Raising a lower bound a few operators at a time: two B–C σ bonds of the molecule C₂H₇B (SMILES CBC) with its C1–B and B–C3 bonds stretched to 2.70 Å

The molecule C₂H₇B (SMILES CBC, with its heavy atoms numbered from the left), with its C1–B and B–C3 bonds stretched from 1.57 to 2.70 Å. We keep 4 electrons in 4 delocalized RHF/cc-pVDZ orbitals, named by their main parts, and freeze the other 20. Filled in the mean field: 1 = σ(C1–B) + σ(B–C3), 2 = σ(C1–B) − σ(B–C3). Empty: 3 = σ*(C1–B) − σ*(B–C3), 4 = σ*(C1–B) + σ*(B–C3).

Let a_p and b_p remove an up and a down electron from orbital p, and E_pq = a_p†a_q + b_p†b_q. Then H = Σ h_pq E_pq + ½ Σ (pq|rs) (E_pq E_rs − δ_qr E_ps) is defined by these rounded integrals, with h_pq = h_qp and (pq|rs) = (qp|rs) = (rs|pq). Any others are set to zero. That can drop small repulsion integrals, apart from their mean field, which we add to h. With that and the rounding, this H is only a model of the active space. Energies are in millihartree.
h11 = −1287, h22 = −1134, h33 = −1044, h44 = −1002, h13 = 124, h24 = 73
(11|11) = 363, (11|22) = 309, (11|33) = 341, (11|44) = 339, (22|22) = 310, (22|33) = 317, (22|44) = 313, (33|33) = 361, (33|44) = 331, (44|44) = 381
(12|12) = 97, (13|13) = 98, (14|14) = 41, (23|23) = 89, (24|24) = 82, (34|34) = 88
(11|13) = −65, (11|24) = −35, (22|13) = 5, (22|24) = 7, (33|13) = −18, (33|24) = 12, (44|13) = −46, (44|24) = −51
(12|14) = 10, (12|23) = 70, (12|34) = 86, (13|24) = 75, (14|23) = 46, (14|34) = 18, (23|34) = 73

E₀ is the lowest energy of this finite-basis H for 4 electrons with total spin 0. ⟨H⟩ is linear in the moments γ_pq = ⟨E_pq⟩ and Γ(pq|rs) = ⟨E_pq E_rs⟩ − δ_qr γ_ps, the spin-free one- and two-electron reduced density matrices (RDMs). As H is real, we can take the state to be real, with γ_pq = γ_qp and Γ(pq|rs) = Γ(rs|pq) = Γ(qp|sr). Minimizing ⟨H⟩ over all values of the moments that meet a chosen set of necessary conditions is a semidefinite program, and gives a lower bound (the variational 2-RDM method, or bootstrap).

Our operators are the excitations E_pq, the triplet excitations M_pq = √6 b_p†a_q, the singlet pairs S_pq = b_q a_p + b_p a_q, the triplet pairs T_pq = √6 a_q a_p, the hole pairs S† and T†, and c_p = √2 a_p and c†. The square roots only clear fractions. Averaging a state over all directions of its spin leaves γ and Γ unchanged, so we always do so, for trial states too. Then γ and Γ determine the averages of our operators' products. Normal ordering gives
⟨E_pq†E_rs⟩ = δ_pr γ_qs + Γ(qp|rs)
⟨M_pq†M_rs⟩ = 3δ_pr γ_qs − Γ(qp|rs) − 2Γ(qs|rp)
⟨S_pq†S_rs⟩ = Γ(pr|qs) + Γ(ps|qr)
⟨T_pq†T_rs⟩ = Γ(pr|qs) − Γ(ps|qr)
For holes, add 2δ_pq w_rs + 2δ_rs w_pq − δ_ps w_rq − δ_rq w_ps to each Γ(pq|rs), where w = δ − γ.

The N-representability conditions that we impose are:
- Sum rules, two for the number of electrons and one for the total spin: Σ γ_pp = 4, Σ_r Γ(pq|rr) = 3γ_pq and Σ_r Γ(pr|rq) = 0.
- Box bounds: 0 ≤ γ_pp ≤ 2, 0 ≤ Γ(pp|qq) ≤ 4, and any other γ is within ±1 and Γ within ±2.
- ⟨A†A⟩ ≥ 0 for each single operator A above.
- The square O†O has ⟨O†O⟩ ≥ 0 for every real combination O of the operators in a chosen basis, so that their moment matrix ⟨A†B⟩ is positive semidefinite. It has a block for each type of operator, and the constant 1 counts as type E. Complete blocks give the P (S, T), Q (S†, T†) and G (E, M) conditions.

This H is small enough to diagonalize, so we do that first. To make a trial state, we take the main kets of the exact lowest state, and optimize and round their amplitudes. This trial state, which we don't normalize, gives an upper bound. In its kets, pq creates the singlet pair a_p†b_q† + a_q†b_p†, and pp creates a_p†b_p†.
ψ = 100|11 22⟩ − 24|11 33⟩ − 16|22 33⟩ − 13|11 44⟩ + 13|12 34⟩ + 8|33 44⟩ − 7|22 44⟩ − 3|13 24⟩ − 3|13 44⟩ + 2|24 33⟩
Its energy is U ≈ −3213.112, and its correlation energy, counted from its first ket, is 86. The orbitals hold 1.86, 1.79, 0.22 and 0.12 electrons, each rounded separately. By the gap we mean U minus the lower bound, and by a gain or loss a rise or fall of the lower bound. We also solve with complete blocks beforehand, and use that bound and E₀ to judge our progress and decide when to stop.

We start with the operators that come nearest to annihilating ψ, those whose ⟨A†A⟩ in ψ is under 0.2 times its average over all states with this number and spin:
Block E: E13, E14, E23, E24, E44
Block M: all but M21, M23, M31, M32, M41, M42 and M43
Block S: S14, S23, S24, S44
Block S†: S11†, S13†, S14†, S23†
Block T: T24, T34
Block T†: T12†, T13†
Block c: c4
Block c†: c1†
The bound is then −5670.

At each step we look for single operators or small groups that would rule out the current minimizer, and shortlist them, mainly by cheap estimates that use ψ. We try each candidate by solving again, and keep the one that raises the bound most per operator. Those that we show or work through are picked afterwards: the winner, and a sample that favours large gains and violations. Choices are made before rounding, and ties or very near ties are broken arbitrarily. Gains, losses and computed bounds follow from the rounded gaps, so a very small gain or loss shows as zero. Moments, matrix entries, weights and other diagnostics are each rounded from unrounded values, so they can disagree in the last digits, or show as zero when small. Numbers are computed in floating point unless they are called proved. Proved bounds are rounded outwards, and the windows between them come from the printed numbers, as do percentages. By the minimizer we mean the optimal moments, taken near their analytic centre if they aren't unique.

The dual solution is a certificate: it writes ⟨H⟩ as the bound plus nonnegative terms, such as weighted squares. A term's slack is its value in ψ, so the slacks add up to the gap and show where the bound, or ψ, falls short. In a tight certificate, an operator's square can therefore have a large weight only if the operator nearly annihilates ψ. A certificate's split into squares isn't unique, so squares that we quote in different places can come from different splits.

Step 1. The gap is 2457. We try 43 candidates, and show 7.
Slack in each block or other part of the certificate, leaving out any that rounds to zero: box bounds 2346, single operators 43, E 14, M 53, S† 1.
(a) The minimizer has Γ(12|32) = −2 (0.00 in ψ; coefficient 140 in ⟨H⟩, counting every term with this moment) and Γ(12|34) = −2 (−0.15 in ψ; coefficient 172 in ⟨H⟩). For A = M23, B = M12 and C = M14,
⟨A†A⟩ = 3γ33 − 2Γ(22|33) − Γ(23|32) = 0
⟨A†B⟩ = −3Γ(12|32) = 6, ⟨B†B⟩ = 3γ22 − 2Γ(11|22) − Γ(12|21) = 1.49
⟨A†C⟩ = −2Γ(12|34) − Γ(14|32) = 5.55, ⟨B†C⟩ = 3γ24 − 2Γ(11|24) − Γ(12|41) = −2.10, ⟨C†C⟩ = 3γ44 − 2Γ(11|44) − Γ(14|41) = 2.98
So O = A − 0.8B − 0.6C has ⟨O†O⟩ = −16, against 0.3 in ψ.
Adding M23 would constrain Γ(12|34), Γ(23|43) and Γ(12|32), whose box-bound terms have slack 318 + 292 + 280 = 890. It gains 904.
(b) The minimizer has Γ(13|13) = −2 (−0.28 in ψ; coefficient 98 in ⟨H⟩), Γ(13|24) = −2 (−0.34 in ψ; coefficient 150 in ⟨H⟩), γ11 = 0.50 (1.86 in ψ), γ33 = 1, γ44 = 1.50, Γ(13|31) = 0, Γ(13|42) = −0.31 and Γ(24|42) = −0.50. For O = E31 + 0.7 E13 + 0.7 E24,
⟨O†O⟩ = [γ11 + Γ(13|31)] + 0.49[γ33 + Γ(13|31)] + 0.49[γ44 + Γ(24|42)] + 1.4Γ(13|13) + 1.4Γ(13|24) + 0.98Γ(13|42) = 0.50 + 0.49 + 0.49 − 2.80 − 2.80 − 0.30 = −4.42, against 1.1 in ψ.
Adding E31 would constrain Γ(13|24) and Γ(13|13), whose box-bound terms have slack 249 + 168 = 417. It gains 313.
Gains from other candidates: M41 → 194; S13, S22 and S33 → 1300; S12† → 15; S22† → 366; S24† → 322.
We keep M23.

In tables, O combines the new operators, and perhaps some already in the basis, so that its square has a negative average at the minimizer.

Step 2. The gap is 1553. We try 40 candidates, and show 11.
The off-diagonal moments that lower the minimizer's energy most, relative to ψ, are Γ(12|23) = −1.78 (0.00 in ψ; coefficient 140 in ⟨H⟩), Γ(13|24) = −2 (−0.34 in ψ; coefficient 150 in ⟨H⟩) and Γ(23|34) = −1.47 (−0.01 in ψ; coefficient 146 in ⟨H⟩).
The minimizer has Γ(14|34) = −2 (−0.01 in ψ; coefficient 36 in ⟨H⟩), Γ(11|33) = 1.11, Γ(13|31) = −0.52 and Γ(44|44) = 0.86. For O = S13 + 0.9 S44,
⟨O†O⟩ = [Γ(11|33) + Γ(13|31)] + 1.62Γ(44|44) + 3.6Γ(14|34) = 0.59 + 1.39 − 7.20 = −5.22, against 0.20 in ψ.
Adding S13 would constrain Γ(14|34), whose box-bound term has slack 72. It gains 88.
Other candidates:
add | O | ⟨O†O⟩ | in ψ | gain
E31 | E31 + 0.8 E24 | −2.6 | 1.3 | 253
M31 | M31 − 0.8 M13 | −7.9 | 4.0 | 332
M32 | M32 − 0.8 M14 | −6.2 | 3.9 | 326
M41 | M34 − M41 | −10 | 5.5 | 315
M42 | M42 − 0.8 M13 | −7.8 | 4.2 | 310
M43 | M34 − M43 | −11 | 1.0 | 246
S22 | S22 + 0.8 S44 | −4.9 | 2.7 | 111
S22†, S33† | S33† + 0.9 S11† + 0.8 S22† | −17 | 1.6 | 467
S22†, S33†, S44† | S33† + S44† + 0.8 S22† | −20 | 5.4 | 916
T14 | T14 + 0.3 T34 | −0.37 | 0.22 | 4
We keep M31.

Step 3. The gap is 1221. We try 38 candidates, and show 11.
(a) The minimizer has Γ(24|24) = −2 (−0.24 in ψ; coefficient 82 in ⟨H⟩), Γ(22|22) = 0.75 and Γ(44|44) = 0.36. For O = S44 + 0.9 S22,
⟨O†O⟩ = 2Γ(44|44) + 1.62Γ(22|22) + 3.6Γ(24|24) = 0.72 + 1.22 − 7.20 = −5.26, against 2.0 in ψ.
Adding S22 would constrain Γ(24|24), whose box-bound term has slack 144. It gains 115.
(b) The minimizer has Γ(12|14) = −2 (−0.01 in ψ; coefficient 20 in ⟨H⟩) and Γ(14|34) = −2 (−0.01 in ψ; coefficient 36 in ⟨H⟩). For A = M41, B = M12 and C = M34,
⟨A†A⟩ = 3γ11 − 2Γ(11|44) − Γ(14|41) = 2.33
⟨A†B⟩ = −3Γ(12|14) = 6, ⟨B†B⟩ = 3γ22 − 2Γ(11|22) − Γ(12|21) = 0.16
⟨A†C⟩ = −3Γ(14|34) = 6, ⟨B†C⟩ = −Γ(12|43) − 2Γ(13|42) = 0.16, ⟨C†C⟩ = 3γ44 − 2Γ(33|44) − Γ(34|43) = 0.16
So O = A − 0.8B − 0.8C has ⟨O†O⟩ = −16, against 5.4 in ψ.
Adding M41 would constrain Γ(13|24), Γ(14|14), Γ(14|34) and Γ(12|14), whose box-bound terms have slack 172 + 76 + 72 + 40 = 360. It gains 229.
(c) The minimizer has Γ(34|34) = −2 (0.07 in ψ; coefficient 88 in ⟨H⟩), Γ(23|23) = −2 (−0.41 in ψ; coefficient 89 in ⟨H⟩), γ22 = 1.19, γ33 = 0.81, γ44 = 0.87 and Γ(33|33) = 0.50. For O = S22† + S44† + 0.9 S33†,
⟨O†O⟩ = [4 − 4γ22 + 2Γ(22|22)] + [4 − 4γ44 + 2Γ(44|44)] + 0.81[4 − 4γ33 + 2Γ(33|33)] + 4Γ(24|24) + 3.6Γ(23|23) + 3.6Γ(34|34) = 0.74 + 1.24 + 1.43 − 8.00 − 7.20 − 7.20 = −18.99, against 4.5 in ψ.
Adding S22†, S33† and S44† would constrain Γ(12|12), Γ(34|34), Γ(24|24), Γ(23|23) and 2 more, whose box-bound terms have slack 202 + 182 + 144 + 142 + 147 = 817. They gain 783, and separately they gain 146, 28 and 122.
Gains from other candidates: M43 → 258; S11, S22 and S33 → 732; S13 → 80; S33 → 135; S22† → 146; S22† and S44† → 443; T14 → 2; T23† → 2.
We keep S22†, S33† and S44†. The new certificate has S44† in the square of S44† + 0.92 S33† + 0.85 S22† + 0.43 S11† + …, with weight 24, and its cross terms with S44† supply all of the coefficient 82 of Γ(24|24) in ⟨H⟩.

Step 4. The gap is 438. We try 31 candidates, and show 10.
Terms with most slack, taking at most one from each block: 104(2 + Γ(13|24)) has 172; the square of S44† + 0.88 S33† + 0.76 S22† + 0.45 S13† + … with weight 23 has 105.
Off the diagonal, the energy is lowered most by Γ(13|24) = −2 (−0.34 in ψ; coefficient 150 in ⟨H⟩), Γ(34|34) = −1.38 (0.07 in ψ; coefficient 88 in ⟨H⟩), Γ(12|23) = −0.52 (0.00 in ψ; coefficient 140 in ⟨H⟩) and Γ(14|32) = −0.53 (0.05 in ψ; coefficient 92 in ⟨H⟩).
The minimizer has Γ(12|14) = −2 (−0.01 in ψ; coefficient 20 in ⟨H⟩), γ11 = 1.52, γ44 = 0.48, Γ(12|21) = −1.47 and Γ(14|41) = 0.06. For O = E21 + 0.9 E14,
⟨O†O⟩ = [γ11 + Γ(12|21)] + 0.81[γ44 + Γ(14|41)] + 1.8Γ(12|14) = 0.05 + 0.44 − 3.60 = −3.11, against 0.28 in ψ.
Adding E21 would constrain Γ(12|14), whose box-bound term has slack 40. It gains 41.
Other candidates:
add | O | ⟨O†O⟩ | in ψ | gain
E31 | E24 + 0.8 E31 | −1.8 | 0.68 | 108
E33 | E33 − E44 − 0.5 E13 | −0.35 | 0.39 | 3
E43 | E43 + 0.5 E23 | −0.17 | 0.30 | 5
M21 | M21 − 0.9 M14 | −10 | 0.5 | 53
M32 | M14 − 0.7 M32 | −2.6 | 1.5 | 137
M41 | M12 − 0.7 M41 | −6.3 | 2.8 | 182
S11 | S24 + 0.7 S11 | −4.2 | 1.8 | 41
S24† | S24† + 0.9 S11† | −6.6 | 0.23 | 59
T14†, T23†, T34† | T14† + 0.7 T12† + 0.7 T23† + 0.4 T34† | −2.4 | 0.75 | 16
We keep M41.

If a square averages to −v at the minimizer, forcing it up to zero should raise the bound by about kv²/2, where k is its stiffness. A new operator often gains more than that, since it allows other squares too. One extra solve gives the stiffness of every square: 1/k = gᵀ(∇²Φ)⁻¹g, where g is the gradient of that average with respect to the independent moments, and Φ = −μ Σ log det is the interior-point solver's barrier, summed over the blocks and scalar inequalities, at the central path's point with μ = gap/200. These estimates can be a poor guide, so we leave them out at steps where box bounds account for much of the gap, and out of a step's table, or its set of worked examples, if that has an estimate far above the gap.

Step 5. The gap is 256.3. We try 30 candidates, and show 13.
(a) The minimizer has Γ(13|24) = −2 (−0.34 in ψ; coefficient 150 in ⟨H⟩), γ22 = 1.21, γ33 = 0.79, Γ(13|31) = −0.58 and Γ(24|42) = −0.14. For O = E13 + 0.8 E42,
⟨O†O⟩ = [γ33 + Γ(13|31)] + 0.64[γ22 + Γ(24|42)] + 1.6Γ(13|24) = 0.21 + 0.68 − 3.20 = −2.31, against 0.70 in ψ.
Adding E42 would give the enlarged matrix the lowest eigenvalue −1.4, whose eigenvector's square has stiffness 160, which suggests a gain of 157. It gains 58.4.
(b) The minimizer has γ11 = 1.68 and γ44 = 0.32. For O = E24 + 0.8 E31,
⟨O†O⟩ = [γ44 + Γ(24|42)] + 0.64[γ11 + Γ(13|31)] + 1.6Γ(13|24) = 0.18 + 0.70 − 3.20 = −2.32, against 0.68 in ψ.
Adding E31 would give eigenvalue −1.4 and stiffness 180, so we expect 176. It gains 61.8.
(c) The minimizer has Γ(14|23) = 0.70 (−0.18 in ψ; coefficient 92 in ⟨H⟩), Γ(11|22) = 2.22, Γ(12|21) = −1.06, Γ(33|44) = 0.46 and Γ(34|43) = −0.12. For O = T34 + 0.6 T12,
⟨O†O⟩ = [Γ(33|44) − Γ(34|43)] + 0.36[Γ(11|22) − Γ(12|21)] + 1.2[Γ(13|24) − Γ(14|23)] = 0.58 + 1.18 − 3.24 = −1.48, against 1.6 in ψ.
Adding T12 would give eigenvalue −1.1 and stiffness 34, so we expect 21. It gains 16.9.
Gains from other candidates: E32 → 0.4; M32 → 33.3; M43 → 13.2; S13, S22 and S33 → 26.2; S34 → 2.0; S12† and S34† → 18.2; S24† → 9.0; T14 → 0.8; T23† → 0.8; T34† → 16.9.
We keep E31. The new certificate has E31 in the square of E24 + 0.55 E31 + 0.13 E13 − 0.03 E44, with weight 42, and its cross terms with E31 supply 47 of the coefficient 150 of Γ(13|24) in ⟨H⟩.

Step 6. The gap is 194.5. We try 35 candidates, and show 8.
Slack by part: single operators 5, E 11, M 98, S 1, S† 80.
Off the diagonal, the energy is lowered most by Γ(34|34) = −0.82 (0.07 in ψ; coefficient 88 in ⟨H⟩), Γ(13|24) = −0.79 (−0.34 in ψ; coefficient 150 in ⟨H⟩) and Γ(14|32) = −0.55 (0.05 in ψ; coefficient 92 in ⟨H⟩).
add | lowest eigenvector of the enlarged matrix | eigenvalue −v | eigenvector's square in ψ | k | kv²/2 | gain
E12 | 0.6 E14 − 0.6 E12 + 0.5 E23 | −0.082 | 0.14 | 59 | 0.2 | 0.4
E21, E34, E43 | 0.6 E43 + 0.6 E34 + 0.3 E21 + 0.3 E23 + … | −0.93 | 0.15 | 41 | 18 | 34.5
E32, E41 | 0.6 E23 + 0.6 E14 + 0.4 E32 + 0.4 E41 | −0.57 | 0.17 | 23 | 3.7 | 3.0
E33 | 0.6 E24 − 0.5 E33 + 0.5 E44 + 0.3 E31 + … | −0.072 | 0.21 | 78 | 0.2 | 0.3
M21 | 0.7 M21 − 0.7 M34 + 0.1 M41 − 0.1 M14 + … | −1.4 | 0.27 | 5.9 | 5.8 | 5.2
M43 | 0.7 M43 − 0.6 M34 − 0.3 M12 − 0.1 M14 + … | −2.8 | 0.42 | 3.1 | 12 | 12.5
S13 | 0.7 S24 + 0.7 S13 + 0.1 S44 | −0.77 | 0.017 | 61 | 18 | 9.4
S24† | 0.7 S24† + 0.6 S13† + 0.2 S33† + 0.1 S44† + … | −0.84 | 0.10 | 20 | 7.1 | 9.2
We keep M43. The new certificate has M43 in the square of M23 + 0.96 M43 − 0.89 M14 − 0.34 M12 + …, with weight 6.2, and its cross terms with M43 supply 32 of the coefficient 36 of Γ(14|34) in ⟨H⟩.

Step 7. The gap is 182.0. We try 28 candidates, and show 8.
Terms with most slack: the square of S11† + 0.84 S22† + 0.78 S33† + 0.72 S44† + … with weight 34 has 59; the square of M11 + 0.9 M33 − 0.48 M24 + 0.44 M44 + … with weight 68 has 40.
add | eigenvector | −v | in ψ | k | kv²/2 | gain
E12, E43 | 0.7 E12 + 0.7 E43 + 0.1 E23 − 0.04 E14 | −0.83 | 0.083 | 75 | 26 | 29.1
E21, E34, E43 | 0.7 E21 + 0.6 E34 + 0.3 E43 + 0.2 E23 + … | −0.92 | 0.062 | 72 | 30 | 36.0
M32 | 0.6 M14 + 0.4 M12 + 0.4 M34 − 0.3 M32 + … | −0.21 | 0.42 | 5.2 | 0.1 | 1.4
S12, S34 | 0.7 S34 + 0.5 S12 + 0.4 S23 + 0.04 S14 | −0.63 | 0.20 | 250 | 50 | 53.6
S13 | 0.7 S24 + 0.7 S13 − 0.03 S44 | −0.32 | 0.012 | 140 | 7.2 | 11.3
S34 | 0.8 S23 + 0.5 S14 + 0.4 S34 | −0.13 | 0.030 | 200 | 1.7 | 3.4
T13 | 0.7 T24 + 0.7 T13 | −1.2 | 0.03 | 23 | 17 | 18.6
T24† | 0.7 T13† + 0.7 T24† | −1.2 | 0.03 | 23 | 17 | 18.6
We keep S12 and S34. To see why S34 and S12 go together, note that S34|12 34⟩ = −2 S12|11 22⟩ and S34|13 24⟩ = S12|11 22⟩. In ψ, |12 34⟩, |13 24⟩ and |11 22⟩ have amplitudes 13, −3 and 100, so they cancel in S34 + 0.29 S12. Its square averages to 0.0022 in ψ, against 0.15 for S34 alone. The new certificate has S12 in the square of S34 + 0.65 S12 + 0.6 S23, with weight 63, and its cross terms with S12 supply 82 of the coefficient 92 of Γ(14|23) in ⟨H⟩.

Step 8. The gap is 128.4. We try 28 candidates, and show 9.
Terms with most slack: the square of S11† + S22† + 0.71 S33† + 0.68 S44† + … with weight 30 has 35; the square of M11 + 0.72 M44 + 0.43 M33 + 0.18 M13 + … with weight 69 has 22.
add | eigenvector | −v | in ψ | k | kv²/2 | gain
E21, E34 | 0.7 E21 + 0.7 E34 + 0.2 E23 + 0.05 E14 | −0.84 | 0.077 | 100 | 35 | 36.9
E22 | 0.6 E24 + 0.6 E31 + 0.4 E13 − 0.3 E22 + … | −0.24 | 0.56 | 180 | 5.2 | 6.2
M21 | 0.7 M21 − 0.6 M14 + 0.2 M41 + 0.2 M12 + … | −0.91 | 0.38 | 30 | 12 | 10.1
M32 | 0.7 M34 − 0.4 M12 + 0.3 M14 − 0.3 M32 + … | −0.20 | 0.70 | 46 | 0.9 | 1.6
M42 | 0.6 M24 − 0.5 M22 + 0.4 M44 − 0.4 M42 + … | −0.60 | 0.50 | 30 | 5.4 | 10.1
S13 | 0.7 S24 + 0.7 S13 − 0.3 S44 | −0.47 | 0.024 | 220 | 24 | 20.8
S12†, S34† | 0.6 S23† + 0.6 S12† + 0.4 S34† + 0.4 S14† | −0.50 | 0.10 | 260 | 33 | 24.1
S24† | 0.7 S24† + 0.4 S11† + 0.4 S13† + 0.3 S22† + … | −0.90 | 0.18 | 92 | 37 | 45.5
S34† | 0.7 S23† + 0.6 S14† + 0.3 S34† | −0.12 | 0.14 | 600 | 4.3 | 7.1
We keep S24†.

Step 9. The gap is 82.9. We try 30 candidates.
Off the diagonal, the energy is lowered most by Γ(12|34) = −0.58 (−0.15 in ψ; coefficient 172 in ⟨H⟩), Γ(13|24) = −0.83 (−0.34 in ψ; coefficient 150 in ⟨H⟩) and Γ(12|43) = −0.41 (−0.14 in ψ; coefficient 172 in ⟨H⟩).
As a check, we then solve for each operator not yet in block E, with these gains: the constant → 0.3; E11 → 0.1; E12 → 0.2; E21 → 0.5; E22 → 0.3; E32 → 1.8; E33 → 1.4; E34 → 0.6; E41 → 1.6; E42 → 5.8; E43 → 0.0.
And for each not yet in block M: M21 → 5.5; M32 → 1.0; M42 → 4.0.
And for each not yet in block S: S11 → 0.0; S13 → 0.1; S22 → 1.2; S33 → 0.0.
And for each not yet in block S†: S12† → 0.7; S34† → 0.1.
And for each not yet in block T: T12 → 0.0; T13 → 19.0; T14 → 0.0; T23 → 0.0.
And for each not yet in block T†: T14† → 0.0; T23† → 0.0; T24† → 19.0; T34† → 0.0.
The best of these is also the best of our candidates. We keep T13. The new certificate has T13 in the square of T24 + 0.47 T13, with weight 33, and its cross terms with T13 supply 31 of the coefficient 172 of Γ(12|34) in ⟨H⟩.

Step 10. The gap is 63.9. We try 22 candidates, and show 9.
Slack by part: E 7, M 35, S 8, S† 14.
Terms with most slack: the square of M34 − 0.65 M23 − 0.65 M43 + 0.39 M14 + … with weight 22 has 15; the square of S22† + 0.59 S11† + 0.42 S33† + 0.4 S13† + … with weight 51 has 12; the square of S34 + 0.89 S23 + 0.48 S12 + 0.4 S14 with weight 99 has 8.
add | eigenvector | −v | in ψ | k | kv²/2 | gain
E11 | 0.9 E24 + 0.3 E31 − 0.2 E13 + 0.08 E11 + … | −0.019 | 0.085 | 1200 | 0.2 | 0.7
E42 | 0.7 E13 + 0.6 E24 + 0.4 E42 + 0.3 E31 + … | −0.25 | 0.077 | 430 | 13 | 9.3
M21 | 0.8 M12 + 0.5 M21 − 0.08 M14 + 0.07 M23 + … | −0.24 | 0.018 | 18 | 0.5 | 1.2
M32 | 0.6 M14 + 0.6 M23 − 0.3 M32 − 0.2 M41 + … | −0.34 | 0.14 | 20 | 1.2 | 2.2
S11, S22, S33 | 0.7 S44 + 0.6 S33 + 0.3 S22 + 0.2 S11 + … | −0.41 | 0.046 | 110 | 9.2 | 10.9
S33 | 0.8 S24 − 0.5 S44 + 0.3 S33 | −0.019 | 0.038 | 200 | <0.1 | 0.0
S12†, S34† | 0.9 S12† + 0.3 S34† + 0.3 S23† + 0.1 S14† | −0.16 | 0.006 | 470 | 6.0 | 9.2
T14, T23 | 0.8 T23 + 0.6 T14 + 0.1 T34 | −0.39 | 0.020 | 66 | 5.0 | 3.9
T14†, T23† | 0.8 T14† + 0.6 T23† + 0.1 T12† | −0.39 | 0.020 | 66 | 5.0 | 3.9
We keep E42. Note that E13|12 34⟩ = −E42|11 22⟩ and E13|13 24⟩ = 2 E42|11 22⟩. In ψ, |12 34⟩, |13 24⟩ and |11 22⟩ have amplitudes 13, −3 and 100, so they cancel in E13 + 0.19 E42. Its square averages to 0.052 in ψ, against 0.12 for E13 alone. The new certificate has E42 in the square of E13 + 0.68 E24 + 0.45 E42 + 0.4 E31 + …, with weight 30, and its cross terms with E42 supply 27 of the coefficient 150 of Γ(13|24) in ⟨H⟩.

Step 11. The gap is 54.6. We try 22 candidates, and show 10.
Off the diagonal, the energy is lowered most by Γ(12|43) = −0.39 (−0.14 in ψ; coefficient 172 in ⟨H⟩), Γ(13|24) = −0.57 (−0.34 in ψ; coefficient 150 in ⟨H⟩) and Γ(23|34) = −0.23 (−0.01 in ψ; coefficient 146 in ⟨H⟩).
add | eigenvector | −v | in ψ | k | kv²/2 | gain
E12 | 0.8 E12 − 0.5 E14 − 0.1 E23 | −0.084 | 0.14 | 160 | 0.6 | 1.0
E12, E34 | 0.7 E12 + 0.6 E34 − 0.3 E14 + … | −0.37 | 0.040 | 150 | 10 | 9.6
E22 | 0.8 E24 − 0.5 E13 − 0.2 E44 + 0.08 E22 + … | −0.019 | 0.041 | 1100 | 0.2 | 0.5
M21 | 0.7 M12 + 0.6 M21 − 0.3 M14 + 0.2 M23 + … | −0.38 | 0.043 | 15 | 1.1 | 1.8
M32 | 0.6 M14 + 0.6 M23 − 0.3 M32 − 0.3 M34 + … | −0.43 | 0.17 | 28 | 2.6 | 4.1
S33 | 0.8 S24 − 0.6 S44 + 0.2 S33 | −0.019 | 0.035 | 240 | <0.1 | 0.1
T12, T14, T23 | 0.7 T23 + 0.6 T14 + 0.3 T34 + 0.1 T12 | −0.70 | 0.090 | 41 | 10 | 8.7
T14, T23 | 0.7 T23 + 0.6 T14 + 0.3 T34 | −0.58 | 0.007 | 55 | 9.3 | 8.2
T23 | 0.8 T23 + 0.5 T34 | −0.12 | 0.18 | 30 | 0.2 | 0.4
T14†, T23† | 0.7 T14† + 0.6 T23† + 0.3 T12† | −0.58 | 0.007 | 55 | 9.3 | 8.2
We keep E12 and E34.

Step 12. The gap is 45.0. We try 22 candidates, and show 7.
Terms with most slack: the square of M34 − 0.35 M43 + 0.34 M14 − 0.3 M23 + … with weight 36 has 11; the square of S22† + 0.62 S24† + 0.55 S13† + 0.52 S11† + … with weight 49 has 8.
(a) The minimizer has Γ(11|22) = 3.17 (3.40 in ψ) and Γ(14|23) = −0.40 (−0.18 in ψ; coefficient 92 in ⟨H⟩). For A = S12† and B = S34†,
⟨A†A⟩ = 2 − γ11 − γ22 + Γ(11|22) + Γ(12|21) = 0.03
⟨A†B⟩ = Γ(13|24) + Γ(14|23) = −0.77, ⟨B†B⟩ = 2 − γ33 − γ44 + Γ(33|44) + Γ(34|43) = 1.95
So O = A + 0.4B has ⟨O†O⟩ = −0.27, against 0.024 in ψ.
Adding S12† and S34† would give eigenvalue −0.26 and stiffness 720, so we expect 24. They gain 17.9, and separately they gain 0.0 and 0.0.
(b) The minimizer has Γ(34|34) = −0.01 (0.07 in ψ; coefficient 88 in ⟨H⟩), Γ(33|33) = 0.03 (0.15 in ψ), Γ(14|14) = −0.36 (−0.15 in ψ; coefficient 41 in ⟨H⟩), Γ(11|11) = 1.77, Γ(12|12) = 0.17, Γ(13|13) = −0.38, Γ(22|22) = 1.76, Γ(23|23) = −0.42, Γ(24|24) = −0.38 and Γ(44|44) = 0.02. For O = S33 + 0.9 S44 + 0.4 S22 + 0.3 S11,
⟨O†O⟩ = 2Γ(33|33) + 1.62Γ(44|44) + 0.32Γ(22|22) + 0.18Γ(11|11) + 3.6Γ(34|34) + 1.6Γ(23|23) + 1.2Γ(13|13) + 1.44Γ(24|24) + 1.08Γ(14|14) + 0.48Γ(12|12) = 0.97 (diagonal) − 2.02 (cross terms) = −1.05, against 0.05 in ψ.
Adding S11, S22 and S33 would give eigenvalue −0.51 and stiffness 120, so we expect 16. They gain 13.2, and separately they gain 1.1, 1.5 and 0.0.
Gains from other candidates: the constant → 0.9; E43 → 2.9; M32 → 1.9; M42 → 2.2; S11 → 1.1.
We keep S12† and S34†. Note that S12†|12 34⟩ = −2 S34†|11 22⟩ and S12†|13 24⟩ = S34†|11 22⟩. In ψ, |12 34⟩, |13 24⟩ and |11 22⟩ have amplitudes 13, −3 and 100, so they cancel in S12† + 0.29 S34†. Its square averages to 0.0022 in ψ, against 0.15 for S12† alone. The new certificate has S34† in the square of S12† + 0.38 S23† + 0.28 S34† + 0.12 S14†, with weight 95, and its cross terms with S34† supply 53 of the coefficient 92 of Γ(14|23) in ⟨H⟩.

Step 13. The gap is 27.10. We try 21 candidates, and show 9.
Slack by part: E 4.3, M 11.5, S 1.4, S† 9.5, T 0.4.
(a) The minimizer has Γ(34|34) = −0.05 (0.07 in ψ; coefficient 88 in ⟨H⟩) and Γ(34|43) = −0.03 (0.05 in ψ; coefficient 88 in ⟨H⟩). For A = E21, B = E34, C = E43 and D = E32,
⟨A†A⟩ = γ11 + Γ(12|21) = 0.23
⟨A†B⟩ = Γ(12|34) = −0.215, ⟨B†B⟩ = γ44 + Γ(34|43) = 0.17
⟨A†C⟩ = Γ(12|43) = −0.15, ⟨B†C⟩ = Γ(34|34) = −0.05, ⟨C†C⟩ = γ33 + Γ(34|43) = 0.21
⟨A†D⟩ = Γ(12|32) = 0.04, ⟨B†D⟩ = γ24 + Γ(23|34) = −0.20, ⟨C†D⟩ = Γ(23|43) = −0.06, ⟨D†D⟩ = γ22 + Γ(23|32) = 1.70
So O = A + B + 0.7C + 0.1D has ⟨O†O⟩ = −0.23, against 0.20 in ψ.
Adding E21, E32 and E43 would give eigenvalue −0.18 and stiffness 230, so we expect 3.7. They gain 12.22, and separately they gain 0.39, 2.23 and 3.97.
(b) The minimizer has Γ(12|12) = 0.162 (0.08 in ψ; coefficient 97 in ⟨H⟩), γ22 = 1.74 (1.79 in ψ), γ11 = 1.81, Γ(11|22) = 3.30 and Γ(12|21) = −1.58. For O = M12 + 0.8 M21,
⟨O†O⟩ = [3γ22 − 2Γ(11|22) − Γ(12|21)] + 0.64[3γ11 − 2Γ(11|22) − Γ(12|21)] − 4.8Γ(12|12) = 0.20 + 0.26 − 0.78 = −0.32, against 0.023 in ψ.
Adding M21 would give eigenvalue −0.25 and stiffness 70, so we expect 2.2. It gains 1.84.
(c) The minimizer has Γ(22|33) = 0.05 (0.16 in ψ), Γ(13|42) = 0.13 (0.09 in ψ; coefficient 150 in ⟨H⟩), Γ(23|32) = −0.03 (−0.10 in ψ; coefficient 89 in ⟨H⟩), Γ(11|44) = 0.08, Γ(12|43) = −0.15 and Γ(14|41) = −0.05. For O = T23 + 0.9 T14,
⟨O†O⟩ = [Γ(22|33) − Γ(23|32)] + 0.81[Γ(11|44) − Γ(14|41)] + 1.8[Γ(12|43) − Γ(13|42)] = 0.08 + 0.11 − 0.50 = −0.31, against 0.022 in ψ.
Adding T14 and T23 would give eigenvalue −0.17 and stiffness 150, so we expect 2.2. They gain 2.97, though neither helps alone.
Gains from other candidates: M42 → 1.33; S11, S22 and S33 → 10.16; S13, S22 and S33 → 11.01; S13 and S33 → 0.21; T12, T14 and T23 → 3.67; T14†, T23† and T34† → 3.67.
We keep E21, E32 and E43. Note that E23|11 33⟩ = E32|11 22⟩. These kets have amplitudes −24 and 100 in ψ, so they cancel in E23 + 0.24 E32. Its square averages to 0.026 in ψ, against 0.13 for E23 alone. The new certificate has E32 in the square of E12 + 0.95 E34 + 0.94 E23 + 0.31 E32 + …, with weight 44, and its cross terms with E32 supply 26 of the coefficient 89 of Γ(23|23) in ⟨H⟩.

Steps 14 to 19, showing only what we keep:
step | gap | add | O | ⟨O†O⟩ | in ψ | gain
14 | 14.88 | M21 | M12 + 0.9 M21 | −0.36 | 0.040 | 4.84
15 | 10.04 | E33 | E24 + 0.6 E33 − 0.5 E44 + 0.2 E42 | −0.083 | 0.19 | 3.30
16 | 6.74 | E41 | E14 + 0.5 E23 + 0.2 E32 + 0.15 E41 | −0.026 | 0.0060 | 2.17
17 | 4.57 | S22 | S44 + 0.2 S22 | −0.12 | 0.047 | 1.18
18 | 3.39 | S11 | S44 + 0.16 S22 + 0.1 S11 | −0.015 | 0.017 | 0.28
19 | 3.11 | 1, E22 | E13 + 0.2 E31 + 0.2 E33 + 0.16 E42 + 0.14 E22 − 0.33 | −0.0054 | 0.018 | 0.50

With 27 operators added, the bound is −3215.724 and the gap is 2.612. We stop here to keep the program small.

To judge what completing one block would gain, we can add up kv²/2 over the negative eigenvectors that it would have at the last minimizer:
block | lowest eigenvalue | Σ kv²/2 | gain
E | 0 | 0 | 0.000
M | −0.039 | 0.017 | 0.121
S | −0.093 | 0.27 | 0.494
T | 0 | 0 | 0.000
T† | 0 | 0 | 0.000
Completing every block, which gives all of P, Q and G, would leave a gap of 1.955. Adding the T1 and T2 conditions as well, ⟨O†O + OO†⟩ ≥ 0 for every cubic O, would leave 0.635.

To see which of the first 18 choices still matter, we take each out of the final basis in turn:
operators | gain when added | loss if removed now
M23 | 904 | 0.017
M31 | 332 | 0.005
S22†, S33†, S44† | 783 | 17.01
M41 | 182 | 0.099
E31 | 61.8 | 22.64
M43 | 12.5 | 0.229
S12, S34 | 53.6 | 0.63
S24† | 45.5 | 1.11
T13 | 19.0 | 0.006
E42 | 9.3 | 20.82
E12, E34 | 9.6 | 27.4
S12†, S34† | 17.9 | 7.23
E21, E32, E43 | 12.22 | 20.80
M21 | 4.84 | 3.28
E33 | 3.30 | 2.34
E41 | 2.17 | 2.26
S22 | 1.18 | 1.43
S11 | 0.28 | 0.272

A cheaper search takes the candidate with the highest score per operator at each step, without trying the others. Let −v be the lowest eigenvalue that the candidate's block would have at the minimizer, and s the average in ψ of that eigenvector's square. To offset the factors √6, we divide the violations in blocks M, T and T† by 3 before comparing them. From the same start, each score picks up to 13 operators, and stops sooner if it finds no candidate that fits. These are its picks, and the gap after each:
By the violation v: S11 → 2356; S33 → 1802; S22 → 1300; S13 → 691; S12† and S34† → 294.8; S22† → 199.4; E31 → 129.0; E12 and E43 → 90.0; E21 → 65.3; S33† → 50.4; E42 → 36.3.
By the relative violation v/(v + s): S13 → 2104; M23 → 1465; T13 → 1447; S24† → 1416; M43 → 1247; S34 → 1231; S12† → 1214; M21 → 1023; S34† → 727; E31 → 523; M32 → 346; E42 → 251.4; S22† → 247.5.
By their product v²/(v + s): S33 → 2104; S11 → 1802; S22 → 1300; S13 → 691; S12† and S34† → 294.8; S22† → 199.4; E31 → 129.0; E12 and E43 → 90.0; E21 → 65.3; S33† → 50.4; E42 → 36.3.
The search above left 54.6 after 13 operators.

The sum-of-squares certificate for the conditions that we chose, rounded to rational numbers and verified in exact arithmetic, proves E₀ ≥ −3215.725. These are some of its main squares:
weight | operator | slack
82 | S12† + 0.25 S34† + 0.25 S23† − 0.13 S14† | 0.34
80 | E23 + 0.76 E34 + 0.72 E12 + 0.59 E14 + … | 0.35
80 | E13 + 0.99 E24 + 0.35 E31 − 0.44 + … | 0.41
28 | S11† + 0.82 S22† + 0.37 S33† − 0.33 S13† + … | 0.33
22 | E12 − 0.93 E14 + 0.88 E34 + 0.53 E43 + … | 0.23
16 | M12 + 0.74 M21 + 0.44 M34 + 0.19 M43 + … | 0.41
Note that E13|22 33⟩ = E31|11 22⟩. These kets have amplitudes −16 and 100 in ψ, so they cancel in E13 + 0.16 E31. Its square averages to 0.072 in ψ, against 0.12 for E13 alone.

With the trial state, we have proved −3215.725 ≤ E₀ ≤ −3213.111, a window of 2.614, or 3.0% of ψ's correlation energy. Our earlier diagonalization gave E₀ ≈ −3213.746, so the lower bound is off by 1.979 and the upper by 0.635.